Ground-state bootstrap of a soft mode with two components

On the whole of ℝ², with ħ = 1, H = ½(p_x² + p_y²) + V and
  V = 3(x² + y²) + 0.5(x² + y²)² − 0.25x²y² + 3x + 0.5xy.
Bound the ground energy E₀ on both sides.

Bounds, including derived ones, are rounded outwards (lower ones down, upper ones up). Widths, growth factors and percentages come from the printed numbers, and keep two significant digits.

Expanded, V = 0.5x⁴ + 0.75x²y² + 0.5y⁴ + 3x² + 0.5xy + 3y² + 3x. The partial derivatives of V are
  V_x = 2x³ + 1.5xy² + 6x + 0.5y + 3
  V_y = 1.5x²y + 2y³ + 0.5x + 6y
Stationarity, ⟨[H, O]⟩ = 0, gives
  O = xp_x: ⟨p_x²⟩ = 2⟨x⁴⟩ + 1.5⟨x²y²⟩ + 6⟨x²⟩ + 0.5⟨xy⟩ + 3⟨x⟩
  O = yp_y: ⟨p_y²⟩ = 1.5⟨x²y²⟩ + 2⟨y⁴⟩ + 0.5⟨xy⟩ + 6⟨y²⟩
  O = p_x: 2⟨x³⟩ + 1.5⟨xy²⟩ + 6⟨x⟩ + 0.5⟨y⟩ + 3 = 0
  O = p_y: 1.5⟨x²y⟩ + 2⟨y³⟩ + 0.5⟨x⟩ + 6⟨y⟩ = 0
So E₀ = ⟨ε⟩, with ε = 1.5x⁴ + 2.25x²y² + 1.5y⁴ + 6x² + xy + 6y² + 4.5x.

Every state has ⟨O†O⟩ ≥ 0, and the ground state also has ⟨O†[H, O]⟩ ≥ 0, as O cannot lower its energy. For O = ∂_x + W, with a polynomial W, these are ⟨P⟩ ≥ 0 and ⟨N⟩ ≥ 0, where
  P = xV_x + W² − W_x, N = ½V_xx − 2WV_x + 0.5|∇W|², and likewise in the other variables.

From below:
  O = ∂_x + 1.1 + 2.5x + 0.1y − 0.3x² − 0.2y²: P₁ = 2.09x⁴ + 1.62x²y² + 0.04y⁴ − 1.5x³ − 0.06x²y − xy² − 0.04y³ + 11.59x² + xy − 0.43y² + 9.1x + 0.22y − 1.29
  O = ∂_y + 0.1x + 2.6y: P₂ = 1.5x²y² + 2y⁴ + 0.01x² + 1.02xy + 12.76y² − 2.6
  ε − 0.5P₁ − 0.501P₂ − 0.005V_x + 0.014V_y = 0.455x⁴ + 0.6885x²y² + 0.478y⁴ + 0.74x³ + 0.051x²y + 0.4925xy² + 0.048y³ + 0.19999x² − 0.01102xy − 0.17776y² − 0.073x − 0.0285y + 1.9326
This equals 1.905 + vᵀGv, where the positive pivots of G's Gaussian elimination show that it is a sum of squares:
  v = (y², x², y, x, 1), G = [0.478, 0.34425, 0.024, 0.24625, −0.1; 0.34425, 0.455, 0.0255, 0.37, −0.07; 0.024, 0.0255, 0.02224, −0.00551, −0.01425; 0.24625, 0.37, −0.00551, 0.33999, −0.0365; −0.1, −0.07, −0.01425, −0.0365, 0.0276], pivots ≈ 0.48, 0.21, 0.021, 0.0025, 0.0013
Hence E₀ ≥ 1.905.

From above:
  O = ∂_x + 2.9x: N₃ = −11.6x⁴ − 8.7x²y² − 31.8x² − 2.9xy + 0.75y² − 17.4x + 7.205
  O = ∂_y + 2.8y: N₄ = −8.4x²y² − 11.2y⁴ + 0.75x² − 2.8xy − 30.6y² + 6.92
  −ε − 0.181N₃ − 0.186N₄ + 0.204V_x − 0.01V_y = 0.5996x⁴ + 0.8871x²y² + 0.5832y⁴ + 0.408x³ − 0.015x²y + 0.306xy² − 0.02y³ − 0.3837x² + 0.0457xy − 0.44415y² − 0.1316x + 0.042y − 1.979225
This equals −2.098 + vᵀGv:
  v = (y², xy, x², y, x, 1), G = [0.5832, 0, 0.419, −0.01, 0.122, −0.235; 0, 0.0491, 0, 0.031, 0.022, 0.0169; 0.419, 0, 0.5996, −0.0295, 0.204, −0.234; −0.01, 0.031, −0.0295, 0.02585, 0.00595, 0.021; 0.122, 0.022, 0.204, 0.00595, 0.0843, −0.0658; −0.235, 0.0169, −0.234, 0.021, −0.0658, 0.118775], pivots ≈ 0.58, 0.049, 0.30, 0.0044, 0.0018, 0.0035
Hence E₀ ≤ 2.098.

Give weight 1 to x and y and weight 2 to each momentum. Both conditions, for all O up to a total weight, and stationarity, for products of two such O, form a semidefinite program in the moments. Its least and greatest ⟨H⟩ bound E₀, and its duals are checked exactly. The width between the bounds is relative to the zero-point energy, E₀ − min V ≈ 2.71.

constraints | free moments | lower | upper | width | seconds
⟨V⟩ with position moments only | 14 | −0.7273 | none | — | 0.01
weight 2, without ⟨O†[H, O]⟩ ≥ 0 | 11 | 1.919 | none | — | 0.01
weight 2 (8 operators) | 17 | 1.919 | 2.064 | 0.054 | 0.02
weight 3 (16 operators) | 35 | 1.98243 | 1.9841 | 6.2×10⁻⁴ | 0.06
weight 4 (30 operators) | 52 | 1.98260502 | 1.9826071 | 7.7×10⁻⁷ | 0.3
weight 5 (50 operators) | 85 | 1.98260516 | 1.98260517 | 3.7×10⁻⁹ | 2

Trial states give E₀ ≤ 1.9845 (Hartree product) and E₀ ≤ 1.98260517 (44 oscillator states a variable). The bootstrap's upper bound passes the first at weight 3.

With constraints left out at weight 3, each bound's distance from the opposite end of the best interval, [1.98260516, 1.98260517], grows by the factor in brackets:

restriction | lower | upper
no O above weight 2 mixes variables | 1.9811 (×8.6) | 1.9865 (×2.6)
⟨O†O⟩ only without momenta | 0.89 (×6200) | 2.024 (×28)
⟨O†O⟩ only to weight 2 | 1.919 (×360) | 2.058 (×50)
no O of weight 3 acts on x | 1.952 (×170) | 2.025 (×28)
no O of weight 3 acts on y | 1.948 (×200) | 2.025 (×28)

The same constraints bound other means. The further columns are uncertified.

mean of | certified at weight 3 | a loose optimum at weight 2, without ⟨O†[H, O]⟩ ≥ 0 | Hartree product state
x | [−0.39617, −0.39590] | −0.39 | −0.40
y | [0.02538, 0.02561] | 0.025 | 0.026
x² | [0.33202, 0.33239] | 0.34 | 0.33
y² | [0.18252, 0.18291] | 0.19 | 0.18
xy | [−0.01550, −0.01521] | −0.016 | −0.010
x⁴ | [0.2716, 0.2734] | 0.22 | 0.27
p_x² | [1.4309, 1.4326] | 1.38 | 1.43

The variance of y is at least 0.181, so the dipole sum rule makes its polarizability at least 4 × 0.181² ≥ 0.131. A Gaussian with variances 0.17 and 0.18, centred at (−0.39, 0.03), gives E₀ ≤ 1.98817, above the best upper bound by 0.21% of the zero-point energy. The harmonic approximation min V + ½Σω, with min V ≈ −0.7273 and ω ≈ 2.483, 2.737, gives 1.8827, which is provably too low.